Closed-form bounds for a C₁₈H₁₄ hydrocarbon with three hexagons in the Hubbard model

The molecule is C₁₈H₁₄, with the SMILES C=Cc1ccc2cc(C=C)c3ccccc3c2c1. Its 18 carbons, numbered in that order, have one π orbital each, and the 20 bonds are 1–2–…–10, 11–12–…–18, 3–18, 6–17, 8–11 and 11–16. The Hamiltonian is H = −t Σ hᵢⱼ + U Σ nᵢ↑nᵢ↓, where hᵢⱼ = Σσ (c†ᵢσ cⱼσ + h.c.) hops along a bond. Here t = 1 and U = 3, so energies are in units of t.

We bracket E₀, the lowest energy of this finite lattice model with 18 π electrons, from the bond graph and its spectrum. Working figures are rounded, while bounds come from interval arithmetic.

Bounds are rounded outwards (lower ones down, upper ones up), and working figures to the nearest. Gaps and percentages come from the printed bounds, and a percentage after “at least” is rounded down.

The graph is bipartite, with the nine atoms 1, 3, 5, 7, 9, 11, 13, 15 and 17 on one sublattice and nine on the other, so by Lieb's theorem the ground state has spin 0. Its adjacency matrix A has no zero eigenvalues, and the eigenvalues are ±x, where y = x² solves y⁹ − 20y⁸ + 162y⁷ − 694y⁶ + 1722y⁵ − 2548y⁴ + 2231y³ − 1104y² + 275y − 25 = 0. So x = 2.48683, 2.06084, 1.75901, 1.54278, 1.27090, 1, 0.83888, 0.76095 and 0.44314. Dropping the repulsion gives E₀ ≥ −2Σx ≥ −24.327.

Langer and Mattis's bound splits H − 13.5 by spin, into two copies of Tσ + 0.75Σsᵢ(nᵢσ − ½), where Tσ is one spin's hopping and sᵢ = 2nᵢ,−σ − 1 = ±1 is conserved. With s the diagonal matrix of those signs, each is at least −½tr√(A² + 0.5625 − 0.75(As + sA)). Changing sign on one sublattice reverses only the last term, so by concavity it can be dropped:
E₀ ≥ 13.5 − tr√(A² + 0.5625) ≈ 13.5 − 2(2.5975 + 2.1931 + 1.9122 + 1.7154 + 1.4757 + 1.2500 + 1.1253 + 1.0684 + 0.8711) = −14.9174, and the certified bound is E₀ ≥ −14.918.

Counting closed walks avoids the eigenvalues. From tr A² = 40, Jensen's inequality gives E₀ ≥ 13.5 − 18√(20/9 + 0.5625) ≥ −16.538. The graph has 20 bonds, 28 two-bond paths, 40 three-bond paths, six three-armed stars and three 6-cycles, so tr A⁴ = 2×20 + 4×28 = 152 and tr A⁶ = 2×20 + 12×28 + 6×40 + 12×6 + 12×3 = 724. The Gauss rule with these moments of y = x² has nodes at the roots of 142y² − 869y + 732, 1.00856 and 5.11115, with weights 12.67511 and 5.32489. It can only overestimate √(y + 0.5625), whose fourth derivative is negative, so E₀ ≥ −15.071, which recovers 91% of the 1.620 that Jensen lost.

For upper bounds, let the two spins fill the negative levels of −A with opposite staggered potentials ±Δ. At Δ = 0.9, with ω = √(x² + Δ²), each eigenvalue ±x contributes −x²/ω to the hopping energy and Δ/ω to the total staggered moment.

x | eigenvalues | ω | x²/ω | Δ/ω
2.48683 | 2 | 2.64468 | 2.33840 | 0.34031
2.06084 | 2 | 2.24879 | 1.88860 | 0.40022
1.75901 | 2 | 1.97588 | 1.56594 | 0.45549
1.54278 | 2 | 1.78610 | 1.33261 | 0.50389
1.27090 | 2 | 1.55730 | 1.03717 | 0.57792
1.00000 | 2 | 1.34536 | 0.74330 | 0.66897
0.83888 | 2 | 1.23033 | 0.57198 | 0.73151
0.76095 | 2 | 1.17858 | 0.49131 | 0.76363
0.44314 | 2 | 1.00318 | 0.19575 | 0.89715

The hopping energy is −20.33012, and the moment per atom is m = 0.593232. Each atom's double occupancy is (1 − mᵢ²)/4, and uneven moments only lower the total, so this spin-density wave's repulsion is at most 13.5(1 − m²) ≈ 8.74902, and E₀ ≤ −11.581. A self-consistent unrestricted determinant reaches −11.650, with |n↑ − n↓| = 0.77 (1, 10), 0.63 (7), 0.62 (2, 9), 0.61 (18), 0.59 (4, 5), 0.58 (12, 15), 0.56 (13, 14), 0.50 (8), 0.49 (3), 0.48 (17) and 0.47 (6, 11, 16) on the atoms in brackets.

The free determinant Φ can also be mixed with Σ(nᵢ↑ − ½)(nᵢ↓ − ½)Φ. Φ's bond orders pᵢⱼ = (sign A)ᵢⱼ are 0.906 (1–2), 0.413 (2–3), 0.567 (3–4), 0.637 (3–18), 0.724 (4–5), 0.560 (5–6), 0.530 (6–7), 0.528 (6–17), 0.697 (7–8), 0.427 (8–9), 0.460 (8–11), 0.898 (9–10), 0.588 (11–12), 0.549 (11–16), 0.701 (12–13), 0.626 (13–14), 0.700 (14–15), 0.592 (15–16), 0.452 (16–17) and 0.609 (17–18). Before rounding, they have Σp⁴ = 3.6836 over all pairs and Σp³ = 5.1692 over bonds. By Wick's theorem the new state has norm² v = (18 + 2×3.6836)/16 = 1.5855, and lies (24.3267 + 2×5.1692)/(4v) = 5.4660 above Φ. This two-state mixture has about −10.8267 + 2.7330 − √(2.7330² + 9v), and gives E₀ ≤ −12.756.

A product of singlets puts the six-electron ground state on the hexagons {3, 4, 5, 6, 17, 18} and {11, 12, 13, 14, 15, 16} (at most −4.4333 each) and the two-electron one on 1–2, 7–8 and 9–10 (1.5 − √6.25 = −1.0000 each). The other five bonds average to zero, so E₀ ≤ −11.866.

With the two-state mixture, −14.918 ≤ E₀ ≤ −12.756, a gap of 17% of that state's binding energy from separate atoms. A matrix-product state of bond dimension 200 reaches −13.680, so at least 42% of that gap is on the upper side. Redoing the closed-form constructions at other U, with Δ retuned (to 0, the free determinant, for U ≤ 2), gives:

U | E₀ ≥ | ≤ spin-density wave | ≤ two-state mixture | ≤ product of singlets | gap to the best of these
0.5 | −22.211 | −22.076 | −22.148 | −19.847 | 0.28%
1 | −20.353 | −19.826 | −20.102 | −17.886 | 1.2%
2 | −17.294 | −15.326 | −16.309 | −14.527 | 6.0%
4 | −13.040 | −9.175 | −9.323 | −9.822 | 33%
8 | −8.431 | −4.882 | 3.970 | −5.512 | 53%
16 | −4.740 | −2.484 | 30.076 | −2.859 | 66%